Densest packings on the half-garnet lattice that avoid given separations

The infinite half-garnet lattice has sites (3,0,−2), (2,1,0), (−2,3,0), (0,2,1), (1,0,2), (0,−2,3), repeated with periods (4,4,4), (4,−4,4) and (−4,4,4), with metric R² = x² + y² + z². Each site has an occupation n = 0 or 1. Pairs fall into symmetry classes, and no two particles may form a pair of an excluded class.

class | R² | example | pairs per site
1 | 6 | (2,1,0) to (0,2,1) | 2
3 | 22 | (−2,3,0) to (1,0,2) | 2
4 | 38 | (6,3,0) to (1,0,2) | 4
6 | 52 | (−2,−5,0) to (2,1,0) | 2
7 | 54 | (−6,1,0) to (1,0,2) | 4

Bound the greatest density θ of this hard-core gas, over all configurations, when the excluded classes are {3, 4}, {1, 3, 4}, {1, 3, 4, 6} or {1, 3, 4, 6, 7}.

An inequality that holds in every state of a small cluster can be averaged over all the cluster's symmetry images. That makes it a linear constraint on θ = ⟨n⟩ in any configuration, periodic or not. Below, a, b, c, … are the values on a cluster's sites, in order, and brackets give the classes of their pairs.

Excluding {3, 4}.
On the pair a (−2,3,0), b (1,0,2) [excluded], ⟨(1−a)(1−b)⟩ = 1 − 2θ ≥ 0. Hence θ ≤ 1/2.
On the equilateral triangle a (3,0,−2), b (−2,3,0), c (0,−2,3) [all pairs excluded], only one particle fits, so 1 − 3θ ≥ 0. Hence θ ≤ 1/3.
With particles only where z ≡ 1 mod 2 (6-site cell, space group I4₁22), θ = 1/3 is attained.

Excluding {1, 3, 4}. The bound θ ≤ 1/3 still holds.
With the same packing, θ = 1/3 is attained.

Excluding {1, 3, 4, 6}.
On a (1,0,−6), b (0,−2,−5), c (−2,−3,−4), d (2,−1,−4), e (−4,−2,−3), f (4,−2,−3), g (−3,−4,−2), k (−5,0,−2), l (3,0,−2), m (−3,4,−2), o (−4,2,−1), p (−2,−5,0), r (−6,1,0), s (2,1,0), t (−2,3,0), u (0,−6,1), v (0,2,1), w (−1,−4,2), β (1,0,2), γ (0,−2,3), ζ (−2,−3,4), add these lines, whose means follow the arrows:
  −3(c + e + g + s + v + β) − 4(b + k + l + p + t + γ) → −42θ
  bo + dp + dt + kw + lw + oγ − 2(cs + ev + gβ) → 0, in a further class 5′, with R² = 48
  bw + dk + dγ + lo + op + tw − (av + cm + eζ + fg + rβ + su) → 0, in a further class 7, with R² = 54
  2(cv + eβ + gs) − (ao + dm + du + fw + oζ + rw) → 0, in a further class 7′, with R² = 54
Over 610 allowed states the least sum is −8, so 4 − 21θ ≥ 0. Hence θ ≤ 4/21.
With particles only where y ≡ 1 mod 4 (6-site cell, space group F222), θ = 1/6, which is 1/42 short.

Excluding {1, 3, 4, 6, 7}.
On a (0,−2,−5), b (−5,0,−2), c (−2,−5,0), d (2,1,0), e (0,2,1), f (1,0,2) [all pairs excluded], only one particle fits, so 1 − 6θ ≥ 0. Hence θ ≤ 1/6.
With the same packing, θ = 1/6 is attained.

excluded classes | sites in the largest cluster that the bound uses | upper bound | packing's density | gap relative to that density
{3, 4} | 3 | 1/3 | 1/3 | 0
{1, 3, 4} | 3 | 1/3 | 1/3 | 0
{1, 3, 4, 6} | 21 | 4/21 | 1/6 | 14%
{1, 3, 4, 6, 7} | 6 | 1/6 | 1/6 | 0